Inner projections for two electrons on a 4-sphere, with screened Coulomb repulsion

Two electrons on the surface of a 4-sphere in ℝ⁵ have H = −½(∇₁² + ∇₂²) + V, with V = 8/(r + r³) along the chord r, for unit radius. E is the lowest level of symmetry ¹P°, whose states are functions of r times z₁ + z₂.

Bounds are rounded outwards (lower ones down, upper ones up). Gaps come from the printed numbers.

Write the state as f(r) times the free state with orbital momenta 0 and 1. On f, H = 2 + K + V, and means ⟨…⟩ have the weight r³(4 − r²)² on [0, 2]. Here Krᵏ = ¼k(k + 8) rᵏ − k(k + 2) rᵏ⁻², so Kr = −3/r + (9/4)r and Kr² = −8 + 5r². Its levels are 0, 5, 12, … ⟨Krᵏ⟩ = 0 and ⟨r⟩ = 128/105 give ⟨r⁻¹⟩ = 32/35, ⟨r²⟩ = 8/5, ⟨r³⟩ = 512/231, ⟨r⁴⟩ = 16/5, ⟨r⁵⟩ = 2048/429, ⟨r⁶⟩ = 256/35 and ⟨r⁷⟩ = 8192/715.

Schwarz's inequality gives V ≥ |g⟩⟨g|/⟨g²/V⟩ for any g. Choosing g = (K − ε)f makes this weaker repulsion solvable: it lifts as many of K's levels above ε as the quadratic form G = ⟨fg⟩ + ⟨g²/V⟩ has negative directions. Try f = 1 + (8/3)r, with Kf = −8/r + 6r and 1/V = (r + r³)/8:
⟨f²⟩ = ⟨1 + (16/3)r + (64/9)r²⟩ = 1 + 2048/315 + 512/45 = 5947/315
⟨f Kf⟩ = ⟨−8/r − 64/3 + 6r + 16r²⟩ = −256/35 − 64/3 + 256/35 + 128/5 = 64/15
⟨(r + r³)f²⟩ = ⟨r + (16/3)r² + (73/9)r³ + (16/3)r⁴ + (64/9)r⁵⟩ = 128/105 + 128/15 + 37376/2079 + 256/15 + 131072/3861 = 10641152/135135
⟨(r + r³)f Kf⟩ = ⟨−8 − (64/3)r − 2r² − (16/3)r³ + 6r⁴ + 16r⁵⟩ = 2097064/45045
⟨(r + r³)(Kf)²⟩ = ⟨64/r − 32r − 60r³ + 36r⁵⟩ = 2048/35 − 4096/105 − 10240/77 + 24576/143 = 876544/15015.
So G ≈ 11.564 − 30.518ε + 9.8431ε², negative from 0.442 to 2.659. Hence E − 2 ≥ 2.658.

At ε = 2.715, one level must be lifted:
f = 1 + 9.6r + 3.1r²
g = −28.8/r − 27.515 − 4.464r + 7.0835r²
⟨fg⟩ ≈ ⟨−28.8/r − 303.995 − 357.888r − 121.067r² + 54.1632r³ + 21.9589r⁴⟩ ≈ −769.998
⟨g²/V⟩ ≈ ⟨103.68/r + 198.108 + 230.455r + 177.814r² + 80.5405r³ − 28.1996r⁴ − 39.9627r⁵ − 7.90519r⁶ + 6.272r⁷⟩ ≈ 769.876.
G ≈ −0.122 < 0, so E − 2 ≥ 2.715. Bazley's projection on 1, 2, 4, 8 and 16 of K's eigenfunctions gives 2.328, 2.686, 2.7148, 2.71643 and 2.716649.

Building f from the first n of 1, r, r², …, with Rayleigh–Ritz in the same, encloses E − 2. Gaps are relative to V's shift of this level, about 2.72.
n | lower | upper | gap | time
2 | 2.696 | 2.728 | 1.2% | 40 ms
3 | 2.7153 | 2.7171 | 0.066% | 10 ms
4 | 2.716662 | 2.716687 | 0.00092% | 10 ms
6 | 2.7166833 | 2.7166846 | 4.8×10⁻⁵% | 20 ms
8 | 2.7166844244 | 2.7166844263 | 7.0×10⁻⁸% | 30 ms
So 4.7166844244 ≤ E ≤ 4.7166844263.